Bounds on the lowest ²A₁ and ⁴B₂ levels of HeH₄³⁺ (trigonal bipyramid, R = 2 bohr)

Three electrons move in the continuum around fixed nuclei: H(1) and H(2) are the poles of a trigonal bipyramid with every edge R, and He, H(3) and H(4) go round its equator, where R = 2. In atomic units Ĥ = h₁ + h₂ + h₃ + 1/r₁₂ + 1/r₁₃ + 1/r₂₃, with h = −∇²/2 − 1/r_H(1) − 1/r_H(2) − 2/r_He − 1/r_H(3) − 1/r_H(4). Energies omit the nuclear repulsion, 5·1/2 + 4·2/2 + 1/3.266 ≈ 6.806. The point group is C2v, with H(1) at (0, 1.63, −0.19), He at (0, 0, 0.96) and H(3) at (1.00, 0, −0.77) and the others placed by symmetry. In each of the sectors ²A₁ (totally symmetric) and ⁴B₂ (transforming like y), the levels are E₀ ≤ E₁ ≤ …, with each multiplet counted once. Enclose E₀.

Bounds are rounded outwards (lower ones and ρ down, upper ones up). Percentage gaps come from the printed numbers.

The simplest bound unites the centres. With the hydrogen-like g_A = −∇²/2 − 6/r_A, h = (1/6)g_H(1) + (1/6)g_H(2) + (1/3)g_He + (1/6)g_H(3) + (1/6)g_H(4), so dropping the repulsion and filling each g's shells gives at least −40.5 for doublets (1s² 2s) and −27 for quartets (1s 2s 2p). The states of h below −0.81 are counted by the eigenvalues above 1 of its Birman–Schwinger kernel. Expanding that in 1925 Sturmians, with a bound on the rest, shows that eigenvalue number 30 is at most 0.974, so there are only 29: 12×a₁ + 7×b₂ + 7×b₁ + 3×a₂. Gaussian orbitals |i⟩ approximate those, and 2×b₂ + 4×a₁ + b₁ + a₂ more allow for correlation. Bounds on their residuals prove h ≥ Σ eᵢ|i⟩⟨i| − 0.81(1 − P), where P projects on all 37. These are the main ones used below, with their radius about the centre of charge, their mean inverse distance from each kind of centre (which shows where they sit) and their e:

orbital | √⟨r²⟩ | ⟨1/r_H(1)⟩ | ⟨1/r_He⟩ | ⟨1/r_H(3)⟩ | e
1a₁ | 1.17 | 0.54 | 1.83 | 0.57 | −4.087
2a₁ | 1.48 | 0.58 | 0.88 | 0.82 | −3.056
1b₂ | 1.75 | 0.81 | 0.59 | 0.53 | −2.719
1b₁ | 1.67 | 0.49 | 0.58 | 0.85 | −2.585
3a₁ | 2.1 | 0.76 | 0.52 | 0.56 | −2.151
4a₁ | 2.4 | 0.42 | 0.59 | 0.48 | −1.852
2b₂ | 2.3 | 0.50 | 0.58 | 0.44 | −1.748
1a₂ | 2.4 | 0.47 | 0.44 | 0.47 | −1.653

Without repulsion a configuration has its bare energy, the sum of its e. Bazley's projection restores part of the repulsion: by Cauchy–Schwarz, 1/r₁₂ is at least the operator that is (Q r₁₂ Q)⁻¹ on a set Q of orbital pairs and 0 elsewhere. One use of it is to split Ĥ into pairs, as half the sum of hᵢ + hⱼ + 2/rᵢⱼ. Each term is then above −6.117 (³A₁) as a triplet and −6.512 (¹A₁) as a singlet. That gives (3/4)(−6.117 − 6.512) ≥ −9.472 for doublets, which have on average 3/2 pairs of each kind, and (3/2)(−6.117) ≥ −9.176 for quartets, whose three pairs are all triplets. With the three projected repulsions kept together, a state with an electron outside P is only known to lie above the other two electrons' bound plus that electron's −0.81. That is a ceiling on the bounds, at −7.246 − 0.81 = −8.056 for doublets and −6.616 − 0.81 = −7.426 for quartets. With all pairs in Q, the sectors with the lowest bounds are:

sector | lowest configuration | bare | configurations | E₀ ≥
²A₁ | (1a₁)² 2a₁ | −4.087 − 4.087 − 3.056 = −11.230 | 4512 | −9.159
²B₂ | (1a₁)² 1b₂ | −4.087 − 4.087 − 2.719 = −10.893 | 4288 | −8.946
²B₁ | (1a₁)² 1b₁ | −4.087 − 4.087 − 2.585 = −10.759 | 4144 | −8.811
²A₂ | (1a₁)² 1a₂ | −4.087 − 4.087 − 1.653 = −9.827 | 3928 | −8.113
⁴B₂ | 1a₁ 2a₁ 1b₂ | −4.087 − 3.056 − 2.719 = −9.862 | 1982 | −8.382
⁴B₁ | 1a₁ 2a₁ 1b₁ | −4.087 − 3.056 − 2.585 = −9.728 | 1928 | −8.235
⁴A₂ | 1a₁ 1b₂ 1b₁ | −4.087 − 2.719 − 2.585 = −9.391 | 1892 | −7.927
⁴A₁ | 1a₁ 2a₁ 3a₁ | −4.087 − 3.056 − 2.151 = −9.294 | 1968 | −7.886

The next bare energies in ²A₁ are (1a₁)² 3a₁ at −10.325, 1a₁ (2a₁)² at −10.199 and (1a₁)² 4a₁ at −10.026. The next bare energies in ⁴B₂ are 1a₁ 1b₂ 3a₁ at −8.957, 1a₁ 2a₁ 2b₂ at −8.891 and 1a₁ 1b₂ 4a₁ at −8.658. With Q limited to pairs of the lowest orbitals (77 s in all), the ceiling and the first two levels' bounds are:

orbitals | ²A₁ ceiling | E₀ ≥ | E₁ ≥ | ⁴B₂ ceiling | E₀ ≥ | E₁ ≥
2 | −8.132 | −9.527 | −9.474 | −7.617 | −9.374 | −8.959
3 | −8.128 | −9.470 | −9.297 | −7.483 | −8.483 | −8.466
4 | −8.125 | −9.467 | −9.292 | −7.464 | −8.483 | −8.466
6 | −8.109 | −9.267 | −9.031 | −7.452 | −8.447 | −8.391
9 | −8.103 | −9.247 | −8.786 | −7.446 | −8.429 | −8.035
13 | −8.097 | −9.233 | −8.566 | −7.442 | −8.414 | −7.865
29 | −8.088 | −9.214 | −8.546 | −7.437 | −8.401 | −7.645
33 | −8.076 | −9.190 | −8.524 | −7.431 | −8.393 | −7.631
37 | −8.056 | −9.159 | −8.506 | −7.426 | −8.382 | −7.626

For a normalized ψ of K symmetrized correlated Gaussians, λ = ⟨Ĥ⟩ is an upper bound and r = (Ĥ − λ)ψ is the residual. If λ < ρ ≤ E₁, then (Ĥ − E₀)(Ĥ − ρ) ≥ 0, which gives Temple's E₀ ≥ λ − ‖r‖²/(ρ − λ). Even with half its kinetic energy, h is certified to stay above −6.8. So with T the electrons' kinetic energy and any s > 0, Ĥ + c ≥ (T + s)/2 for c = 20.4 + s/2. Dividing the product by Ĥ + c discounts the residual's short wavelengths, and gives the weighted bound E₀ ≥ λ − μ(ρ + c)/(ρ − λ) for a certified μ ≥ 2⟨r|(T + s)⁻¹|r⟩. Both norms are rounded up far enough to cover the rounding of λ.

²A₁ has ρ = −8.506, s = 5 and c = 22.9:

K | λ | ‖r‖² | μ | Temple's bound | weighted bound | seconds
2 | −8.664 | 6.43 | 0.348 | −49.4 | −40.368 | 0.3
4 | −8.902 | 7.27 | 0.245 | −27.3 | −17.808 | 0.7
8 | −8.997 | 4.71 | 0.106 | −18.59 | −12.105 | 1.6
16 | −9.044 | 3.65 | 0.0457 | −15.83 | −10.267 | 5.2
32 | −9.065 | 2.73 | 0.0188 | −13.95 | −9.550 | 16
64 | −9.073 | 1.40 | 0.00607 | −11.55 | −9.228 | 61
128 | −9.0754 | 0.752 | 0.00162 | −10.40 | −9.1164 | 250

In the last row ρ − λ = 0.5694, so the weighted bound subtracts 0.00162·14.394/0.5694 ≤ 0.0410.

⁴B₂ has ρ = −7.626, s = 5 and c = 22.9:

K | λ | ‖r‖² | μ | Temple's bound | weighted bound | seconds
1 | −7.912 | 6.21 | 0.488 | −29.7 | −33.974 | 0.2
2 | −8.156 | 5.98 | 0.227 | −19.5 | −14.698 | 0.4
4 | −8.258 | 4.57 | 0.113 | −15.49 | −10.989 | 0.8
8 | −8.318 | 3.49 | 0.0564 | −13.37 | −9.563 | 2.1
16 | −8.341 | 2.49 | 0.0232 | −11.83 | −8.837 | 6.5
32 | −8.351 | 1.43 | 0.00788 | −10.33 | −8.518 | 22
64 | −8.3545 | 0.771 | 0.00230 | −9.42 | −8.4028 | 75

In the last row ρ − λ = 0.7285, so the weighted bound subtracts 0.00230·15.274/0.7285 ≤ 0.0483.

Here are the lower bounds together. In brackets is each one's gap to the best upper bound, relative to the ionization energy (the ion's ground energy, from a separate trial function, less this level's upper bound: −7.198 + 9.075 = 1.877 for ²A₁) and the mean electron repulsion (1.419 for ⁴B₂).

method | ²A₁ | ⁴B₂
united centres | −40.5 (1674%) | −27 (1314%)
bare | −11.230 (115%) | −9.862 (106%)
pairs | −9.472 (21%) | −9.176 (58%)
Bazley, 37 orbitals | −9.159 (4.5%) | −8.382 (1.9%)
Temple | −10.40 (71%) | −9.42 (75%)
weighted | −9.1164 (2.2%) | −8.4028 (3.4%)
E₀ ∈ | [−9.1164, −9.0754] | [−8.382, −8.3545]

⁴B₂ − ²A₁ is in [0.6934, 0.7619], and the first row whose bound on ⁴B₂ proves that order is "Bazley, 37 orbitals". Adding at least 6.806 for the centres puts ²A₁ above −2.311, at least 1.036 above separated ground-state He + H + H⁺ + H⁺ + H⁺ (at most −(2 − 5/16)² − 1/2 ≤ −3.347, by a screened 1s² trial function). Adding at least 6.806 for the centres puts ⁴B₂ above −1.576, at least 1.424 above separated ground-state He⁺ + H + H + H⁺ + H⁺ (−2 − 1/2 − 1/2 = −3). The lowest doublet is ²A₁, as the same methods give ²B₂ ≥ −8.946, ²B₁ ≥ −8.811 and ²A₂ ≥ −8.113. The lowest quartet is ⁴B₂, as the same methods give ⁴B₁ ≥ −8.235, ⁴A₂ ≥ −7.927 and ⁴A₁ ≥ −7.886. The last trial functions have these means, which are not bounds (Σ runs over the electrons or their pairs, and equivalent centres are averaged):

state | kinetic energy | r₁₂ | Σ1/rᵢⱼ | Σ1/r_H(1) | Σ1/r_He | Σ1/r_H(3)
²A₁ | 3.824 | 2.01 | 1.913 | 1.661 | 3.789 | 1.956
⁴B₂ | 3.988 | 2.39 | 1.419 | 1.913 | 3.133 | 1.835